Classical Heisenberg spins on the hexagonal lattice of chains, with J₁, J₂, J₃, J₄ and J₆′

The infinite hexagonal lattice of chains consists of the integer points (x, y, z), with metric R² = 3x² + 3xy + 3y² + 2z². Each site has a classical unit vector S in three dimensions, and H = Σ J Sᵢ·Sⱼ, counting each pair once, with couplings labelled by symmetry class.

class | R² | example | pairs per site
1 | 2 | (0,0,0) to (0,0,1) | 1
2 | 3 | (0,0,0) to (1,0,0) | 3
3 | 5 | (0,0,0) to (1,0,1) | 6
4 | 8 | (0,0,0) to (0,0,2) | 1
6′ | 11 | (0,0,0) to (1,1,1), Δz = ±1 | 6

Bound the ground-state energy per site, E₀, for (J₁, J₂, J₃, J₄, J₆′) = (6, 3, −3, 1, −1), (12, 6, 6, −6, 1), (3, −2, 1, 1, −1) and (6, −1, −1, 4, −6).

The Luttinger–Tisza method relaxes |S| = 1 on every site to ⟨|S|²⟩ = 1 on average. The energy is then a quadratic form in Fourier modes, so E₀ ≥ min λ(k), where λ is Λ = ½ Σ J e^(ik·r), summed over the separations r. Here k·r = ux + vy + wz.
Λ = J₁ cos w + J₂(cos u + cos(u−v) + cos v) + 2J₃(cos u cos w + cos u cos v cos w + sin u sin v cos w + cos v cos w) + J₄ cos 2w + J₆′(cos(2u−v+w) + cos(2u−v−w) + cos(u+v+w) + cos(u+v−w) + cos(u−2v+w) + cos(u−2v−w))

Symmetric points of the zone give:
k₁ = (0°, 0°, 0°): J₁ + 3J₂ + 6J₃ + J₄ + 6J₆′
k₂ = (180°, 0°, 0°): J₁ − J₂ − 2J₃ + J₄ − 2J₆′
k₃ = (0°, 0°, 180°): 3J₂ + J₄ − J₁ − 6J₃ − 6J₆′
k₄ = (120°, −120°, 0°): (2J₁ − 3J₂ − 6J₃ + 2J₄ + 12J₆′)/2
k₅ = (180°, 0°, 180°): 2J₃ + J₄ + 2J₆′ − J₁ − J₂
k₆ = (−120°, 120°, 180°): (6J₃ + 2J₄ − 2J₁ − 3J₂ − 12J₆′)/2

For (6, 3, −3, 1, −1), in terms of each class's mean C = ⟨Sᵢ·Sⱼ⟩, the energy per site is E = 6C₁ + 9C₂ − 18C₃ + C₄ − 6C₆′ ≥ −40. A squared sum of the spins a, b, c, … of a cluster is never negative, and averaging it over the cluster's symmetry images constrains these means. Brackets give the classes of its pairs.
On the straight row a (0,0,0), b (0,0,1), c (0,0,2) [ab, bc in class 1; ac in 4], ⟨|a + 2b + c|²⟩ = 6 + 8C₁ + 2C₄, so L₁ = 3 + 4C₁ + C₄ ≥ 0.
On the rectangle a (0,0,0), b (1,0,0), c (0,0,1), d (1,0,1) [ac, bd in 1; ab, cd in 2; ad, bc in 3], ⟨|a − b + c − d|²⟩ = 4 + 4C₁ − 4C₂ − 4C₃, so L₂ = 1 + C₁ − C₂ − C₃ ≥ 0.
On the parallelogram a (0,0,0), b (0,1,0), c (1,0,1), d (1,1,1) [ab, cd in 2; ac, bc, bd in 3; ad in 6′], ⟨|a + b − c − d|²⟩ = 4 + 4C₂ − 6C₃ − 2C₆′, so L₃ = 2 + 2C₂ − 3C₃ − C₆′ ≥ 0.
On a (0,0,−1), b (2,−1,0), c (0,0,0), d (1,0,0), e (1,1,0), f (0,0,1) [ac, cf in 1; bd, cd, de in 2; ad, df in 3; af in 4; bc, be, ce in a further class 5, with R² = 9; ab, ae, bf, ef in 6′], ⟨|a − b + c − d − e + f|²⟩ = 6 + 4C₁ + 2C₂ − 4C₃ + 2C₄ − 8C₆′ − 2C₅, so 3 + 2C₁ + C₂ − 2C₃ + C₄ − 4C₆′ − C₅ ≥ 0. On a (0,0,0), b (1,0,0), c (−1,1,0), d (0,−1,1), e (0,0,1), f (1,0,1) [ae, bf in 1; ab, ac, de, ef in 2; ad, af, be, ce in 3; bc, df in 5; bd, cd, cf in 6′], ⟨|a + b + 2c − 2d − e − f|²⟩ = 12 − 4C₁ + 12C₂ − 12C₃ − 16C₆′ + 8C₅, so 3 − C₁ + 3C₂ − 3C₃ − 4C₆′ + 2C₅ ≥ 0. Adding these two with weights 2 and 1 cancels C₅ and leaves L₄ = 9 + 3C₁ + 5C₂ − 7C₃ + 2C₄ − 12C₆′ ≥ 0. So E + 16 = (7/8)L₁ + (29/16)L₂ + (21/4)L₃ + (1/16)L₄ + (1/2)(1 + C₁) ≥ 0.
In floating point, λ = −8, 12, 28, 11/2, −16, −25/2 at the symmetric points. The least found is −16, at k₅.
Collinear spins at azimuth k·r on the site at r, with k = (180°, 0°, 180°), all at polar angle 90° (as whenever none is given), have C = (−1, −1/3, 1/3, 1, 1/3) and E = −16. So E₀ = −16. Relative to the size of the upper bound, the gaps were 150% (bonds) and 0 (squares). The lower bound used only ⟨|S|²⟩ = 1, so it holds for every mode. The uniform mode has eigenvalue −8, so at magnetization M, E ≥ −16 + 8M², and a field h ≥ 16, which adds −hM, saturates the spins.

For (12, 6, 6, −6, 1), E = 12C₁ + 18C₂ + 36C₃ − 6C₄ + 6C₆′ ≥ −78.
On (0,0,0), (0,1,0), (1,0,1) [ab in 2; ac, bc in 3], ⟨|a + b + 2c|²⟩ = 6 + 2C₂ + 8C₃, so L₅ = 3 + C₂ + 4C₃ ≥ 0.
On the sites of L₂, ⟨|a + b + c + d|²⟩ = 4 + 4C₁ + 4C₂ + 4C₃, so L₆ = 1 + C₁ + C₂ + C₃ ≥ 0. So E + 42 = 6L₅ + 12L₆ + 6(1 − C₄) + 6(1 + C₆′) ≥ 0.
Here λ = 66, −14, −42, −15, −10, −15 at the symmetric points. The least found is −42, at k₃.
Collinear spins with k = (0°, 0°, 180°) have C = (−1, 1, −1, 1, −1) and E = −42. So E₀ = −42. The gaps were 86% (bonds) and 0 (squares).

For (3, −2, 1, 1, −1), E = 3C₁ − 6C₂ + 6C₃ + C₄ − 6C₆′ ≥ −22.
On a (−1,0,0), b (0,0,0), c (0,1,0), d (1,−1,1), e (0,0,1) [be in 1; ab, bc, de in 2; ae, bd, ce in 3; ac in 5; ad, cd in 6′], ⟨|a − b + c − d + e|²⟩ = 5 − 2C₁ − 6C₂ + 6C₃ − 4C₆′ + 2C₅ ≥ 0. On a (0,0,−1), b (2,−1,0), c (0,0,0), d (1,0,0), e (1,1,0), f (0,0,1) [ac, cf in 1; bd, cd, de in 2; ad, df in 3; af in 4; bc, be, ce in 5; ab, ae, bf, ef in 6′], ⟨|a − b + c + 2d − e + f|²⟩ = 9 + 4C₁ − 4C₂ + 8C₃ + 2C₄ − 8C₆′ − 2C₅ ≥ 0. Adding these two cancels C₅ and leaves 14 + 2C₁ − 10C₂ + 14C₃ + 2C₄ − 12C₆′ ≥ 0, or L₇ = 7 + C₁ − 5C₂ + 7C₃ + C₄ − 6C₆′ ≥ 0. So E + 9 = L₂ + L₇ + (1 + C₁) ≥ 0.
Here λ = −2, 6, −8, −2, 0, 10 at the symmetric points. A numerical search suggests the line k = (q, 0, 180°). Along it, with t = cos q, λ = 4t² − 4t − 8, which is least at t = 1/2, where it is −9. The least found is −9, at k = (60°, 0°, 180°).
Coplanar spins with k = (60°, 0°, 180°) have C = (−1, 2/3, −2/3, 1, −1/6) and E = −9. So E₀ = −9. The gaps were 144% (bonds) and 0 (squares).

For (6, −1, −1, 4, −6), E = 6C₁ − 3C₂ − 6C₃ + 4C₄ − 36C₆′ ≥ −55.
On (0,0,0), (1,1,1), (0,0,2) [ac in 4; ab, bc in 6′], ⟨|a − 2b + c|²⟩ = 6 + 2C₄ − 8C₆′, so L₈ = 3 + C₄ − 4C₆′ ≥ 0.
On the tetrahedron a (2,−1,0), b (0,0,0), c (1,1,0), d (0,0,1) [bd in 1; ab, ac, bc in 5; ad, cd in 6′], ⟨|b + 3d − 2a − 2c|²⟩ = 18 + 6C₁ − 24C₆′, so L₉ = 3 + C₁ − 4C₆′ ≥ 0. So E + 35 = (17/4)L₂ + (1/4)L₄ + (7/2)L₈ + L₉ + 15(1 − C₆′) ≥ 0.
Here λ = −35, 25, 37, −43/2, −15, 65/2 at the symmetric points. The least found is −35, at k₁.
Collinear spins with k = (0°, 0°, 0°) have C = (1, 1, 1, 1, 1) and E = −35. So E₀ = −35. The gaps were 57% (bonds) and 0 (squares).